Delsarte–Yudin and Cohn–Woo three-point bounds for 13 axes on ℝP² with the Riesz repulsion 1/r²

N = 13 undirected axes in ℝ³ act as classical particles. Two at an angle θ have the distance r = sin θ. The energy E sums 1/r² over all 78 pairs, and E₀ is its minimum.

Bounds are rounded outwards (lower ones down, upper ones up) after allowing for numerical error, which can move even a round value. The percentages that pairs and triples leave or close come from the printed bounds.

With t = cos²θ, a pair has f(t) = 1/(1 − t). The zonal polynomials of ℝP² are P₁ = (3t − 1)/2, P₂ = (35t² − 30t + 3)/8, P₃ = (231t³ − 315t² + 105t − 5)/16, P₄ = (6435t⁴ − 12012t³ + 6930t² − 1260t + 35)/128, … By the addition theorem, each structure factor S_k = 1 + (2/13) Σ_pairs P_k(t) is a sum of squares. For h = Σ c_k P_k,
E = 84.5 c₀ − 6.5 h(1) + Σ_pairs (f − h) + 6.5 Σ_(k≥1) c_k S_k,
so E₀ ≥ 84.5 c₀ − 6.5 h(1) if h ≤ f and c₁, c₂, … ≥ 0.

Where should h touch f? The uniform moments are ⟨t^j⟩ = 1/3, 1/5, 1/7, 1/9, … If S₁ to S_m vanished, a particle's 12 partners would have Σ t^j = 13⟨t^j⟩ − 1 = 10/3, 8/5, 6/7, 4/9, … up to j = m. Rule m, the Gauss or Radau quadrature for these sums, puts w partners at each root t of a polynomial. As f's derivatives are nonnegative, its Hermite interpolant there is an h ≤ f. Each has c_k ≥ 0, and proves E₀ ≥ 6.5 Σ w f. The last column is the rule's own 1 + Σ w P_(m+1)(t), which no real configuration can make negative. All entries are calculated from the unrounded t and w.
m | polynomial | t (w) | f(t) | lower bound | S_(m+1)
1 | 18t − 5 | 5/18 (12) | 1.385 | 107.9 | −2.9
2 | t(25t − 12) | 0 (5.06), 12/25 (6.94) | 1.000, 1.923 | 119.66 | −1.3
3 | 245t² − 150t + 9 | 0.067 (6.71), 0.545 (5.29) | 1.072, 2.197 | 122.291 | 1.1
At m = 4, the rule has a root outside (0, 1). Rule 3 has S₅ = 3.8, S₆ = −1.4, S₇ = 0.95, S₈ = 1.0, S₉ = 1.9. Imposing S_k ≥ 0 up to k = 16 gives 122.498.

For an explicit h of degree 3, round the nodes to 0.05, 0.05, 0.55, 0.55 (doubled where h is tangent). Calculated unrounded and shown to 5 decimals, f's divided differences are
order 0: 1.05263, 1.05263, 2.22222, 2.22222
order 1: 1.10803, 2.33918, 4.93827
order 2: 2.4623, 5.19818
order 3: 5.47177
h = 1.05263 + 1.10803(t − 0.05) + 2.4623(t − 0.05)² + 5.47177(t − 0.05)²(t − 0.55)
= 0.99586 + 1.17643t − 1.09435t² + 5.47177t³
= 1.95082 + 2.76455 P₁ + 1.45535 P₂ + 0.379 P₃.
Here f − h = (t − 0.05)²(t − 0.55)² f⁽⁴⁾(ξ)/24 ≥ 0, h(1) = 6.5497 and E₀ ≥ 122.27.

Could real particles follow rule 3? Call its shells A, B. The polynomials ℓ_a = Σ ℓ_ak P_k that are 1 on shell a and 0 on the others are 0.443 − 1.3965 P₁, 0.557 + 1.3965 P₁. Sums of their products would be uniform averages, so a pair in shell c, at t, would carry 13 Σ ℓ_ak ℓ_bk P_k(t)/n_k − ℓ_a(1)δ_bc − ℓ_b(1)δ_ac triangles with the other sides a and b, where n_k = 1, 5 counts harmonics. The table uses the unrounded t and ℓ.
ab on c | Gram determinant (best signs) | count
AA on A | 0.833 | 2.436
AB on A | 0.42 | 3.277
BB on A | 0.126 | 2.011
AA on B | 0.42 | 4.16
AB on B | 0.126 | 2.553
BB on B | 0.17 | 1.735
The counts aren't all integers.

For three distinct particles x, y, z let u = x·y, v = x·z, p = y·z − uv and q = (1 − u²)(1 − v²). The zonal polynomials of the azimuths about x become Q₀ = 1, Q₁ = p, Q₂ = 2p² − q, Q₃ = 4p³ − 3pq, Q₄ = 8p⁴ − 8p²q + q², Q₅ = 16p⁵ − 20p³q + 5pq², … Averaged over triples, for i, j of the parity of k, M_k[i, j] = 11⟨u^i v^j Q_k⟩ + ⟨u^(i+j) (1 − u²)^k⟩ is positive semidefinite, by the same addition theorem, and the Gram determinant requires q ≥ p². A semidefinite program adds this up to total degree D, and interval arithmetic verifies its bound.
D | moments | nearest shells t (w) with w > 0.06, uncertified | lower bound | seconds
12 | 33 | 0.03 (3.4), 0.08 (1.5), 0.17 (2.1), 0.55 (5) | no gain | 1.1
16 | 63 | 0.01 (2.4), 0.1 (4), 0.31 (0.7), 0.54 (3.9), 0.61 (0.9) | 122.663 | 1.5
20 | 107 | …, 0.05 (3.2), 0.17 (2.2), 0.4 (1), 0.56 (3.8), 0.64 (0.5) | 122.862 | 6.0
24 | 168 | …, 0.03 (3), 0.12 (2.3), 0.3 (1.2), 0.53 (2.6), 0.6 (2) | 122.903 | 31

The best of 1000 numerical descents has, numerically, the point group D2h and 5 kinds of site (4 + 4 + 2 + 2 + 1), with t from 0 to 0.648. Its verified energy gives 122.903 ≤ E₀ ≤ 123.144. Pairs alone leave 0.52% of the upper bound. Triples close 0% of that at D = 12, 25.5% at D = 16, 56.3% at D = 20 and 62.7% at D = 24, leaving 0.20%.

At D = 20 the gain over pairs (uncertified) falls to 37% without M₁, 31% without M₂, 34% without M₃, 60% without M₄ and 73% without M₅. It stays above 95% without any one of q ≥ p² and M₀. These tests don't cover the other constraints. At D = 24, S₁ to S₇ are 0.0015, 0.0051, 0.0048, 1.5, 2.4, 0.27, 0.39 in the relaxed optimum and 0.0032, 0.0082, 0.019, 1.5, 2.3, 0.15, 0.61 in the trial. On the trial, the certificate's slack comes from M₁ (19%), M₅ (18%), M₆ (16%), M₄ (14%), penalized triangles (14%), M₃ (7%), M₂ (6%) and smaller terms (6%). No pair's slack can exceed the gap, so interval bounds on it show that a ground state has every r ≥ 0.34.